10 particles with the Riesz repulsion 1/r² in a periodic 3D cell

10 identical classical particles lie in a periodic cell of volume 10, which is the primitive cell of a bcc lattice. They and their images interact by v(r) = 1/r², in a uniform neutralizing background. Enclose e₀, the least value of the energy per particle e.

Bounds, including those on the frustration, are rounded outwards (lower ones down, upper ones up). Gaps come from the printed bounds.

The edges are 2.351, 2.351, 2.351, and the wave exp(2πik·x) with indices (n₁ n₂ n₃) has k² = q/3.684, where q = n₁² + n₂² + n₃² + n₁n₂ + n₁n₃ + n₂n₃. Take Ewald's split v = s + w with s = ∫ exp(−τr²) dτ over τ > π, and let a hat denote the Fourier transform. Then e = b + ½ Σ s(r) + ½ Σ m ŵ(k). The first sum is over a particle's partners and images, averaged over particles, and the second over k ≠ 0, with m = |Σ exp(2πik·x)|²/100. The constant is b = [−ŝ(0) − w(0)]/2 = −4.7124. Both sums are nonnegative, so e₀ ≥ −4.713.

A Bravais lattice fits if its reciprocal basis has integer indices with determinant ±10. The best found are:
basis | q | first three r (partners) | ½ Σ s | ½ Σ m ŵ | e, at most
(2 −1 0) (0 2 −2) (1 −1 −2) | 3, 4, 5 | 0.9 (2), 1.042 (2), 1.175 (2) | 0.151 | 0.133 | −4.428
(1 0 1) (0 2 −2) (2 −1 −2) | 3, 4, 5 | 0.9 (2), 1.016 (2), 1.183 (2) | 0.154 | 0.134 | −4.424
(1 0 1) (2 −1 −1) (0 3 −1) | 3, 3, 7 | 0.803 (2), 1.175 (4), 1.214 (4) | 0.238 | 0.180 | −4.294
(1 0 1) (1 −2 1) (3 −1 −2) | 3, 3, 7 | 0.768 (2), 1.175 (2), 1.236 (4) | 0.291 | 0.196 | −4.225
The best of 304 numerical descents is lower by 0.039. Its fractional coordinates are about (0 0 0), (0 0.28 0.72), (0.04 0.83 0.55), (0.08 0.39 0.39), (0.08 0.67 0.1), (0.5 0 0), (0.5 0.28 0.72), (0.54 0.83 0.55), (0.58 0.39 0.39), (0.58 0.67 0.1). A particle's nearest partners average 1.6 at 0.95, 3.2 at 1.05–1.06, 0.8 at 1.09, 0.8 at 1.15, 2.8 at 1.18 and 0.8 at 1.36, and its verified energy gives e₀ ≤ −4.467.

Following Delsarte and Yudin, move a function g(x) = Σ g_k cos(2πk·x)/10 from the first sum to the second. Both stay nonnegative if g lies below s summed over images and g_k ≥ −ŵ(k), and the bound rises by [g₀ − g(0)]/2. Linear programs find g, and Taylor bounds on boxes prove the inequality. Gaps are relative to the 0.245 between b and the upper bound. Unused waves have g_k = 0, so their ½ Σ m ŵ is dropped, which is listed for the best trial on the same scale. The relaxed (dual) optimum can give an unused wave an impossible m ≤ −0.002, and the first with k² < 5.5 is named.
q up to | waves | lower bound | gap | dropped | violated | seconds
1 | 12 | −4.664 | 80% | 47% | m(1 1 −1) = −0.40 | 0.08
2 | 18 | −4.631 | 67% | 47% | m(2 0 −1) = −0.088 | 0.2
4 | 54 | −4.556 | 36% | 10% | m(2 2 −2) = −0.15 | 0.1
9 | 176 | −4.523 | 23% | under 0.1% | m(3 1 −1) = −0.18 | 0.3
13 | 320 | −4.521 | 22% | under 0.1% | m(4 2 −2) = −0.091 | 0.3
18 | 458 | −4.521 | 22% | under 0.1% | m(4 2 −2) = −0.087 | 0.2
So −4.521 ≤ e₀ ≤ −4.467.

Some waves of the best certificate, with m averaged over those related by symmetry (uncertified; 0 means zero within the solvers' tolerance):
indices | number | q | k | ŵ | ŵ + g_k | m, relaxed | m, trial
(1 0 0) | 12 | 1 | 0.521 | 1.16 | 1.24 | 0 | 0.00036
(1 1 −1) | 6 | 2 | 0.737 | 0.276 | 0.254 | 0 | 0
(2 0 −1) | 24 | 3 | 0.902 | 0.0825 | 0.0383 | 0 | 0.054
(2 0 0) | 12 | 4 | 1.042 | 0.0271 | 0 | 0.38 | 0.24
(2 1 −1) | 24 | 5 | 1.165 | 0.00943 | 0 | 0.23 | 0.18
(3 −1 −1) | 8 | 6 | 1.276 | 0.00340 | 0 | 0.042 | 0
(3 0 −1) | 48 | 7 | 1.378 | 0.00125 | 0 | 0.092 | 0.13
(2 2 −2) | 6 | 8 | 1.474 | 0.000471 | 0.0074 | 0 | 0.13
(3 0 0) | 12 | 9 | 1.563 | 0.000180 | 0 | 0.064 | 0.14
Over all waves, and from unrounded values, the trial's ½ Σ (ŵ + g_k) m is 61% of the gap, with 46% from (2 0 −1), and its pairs' s − g is the rest.

The infinite fcc crystal has e = −4.5372. This cell provably frustrates it, by between 0.016 and 0.071 per particle.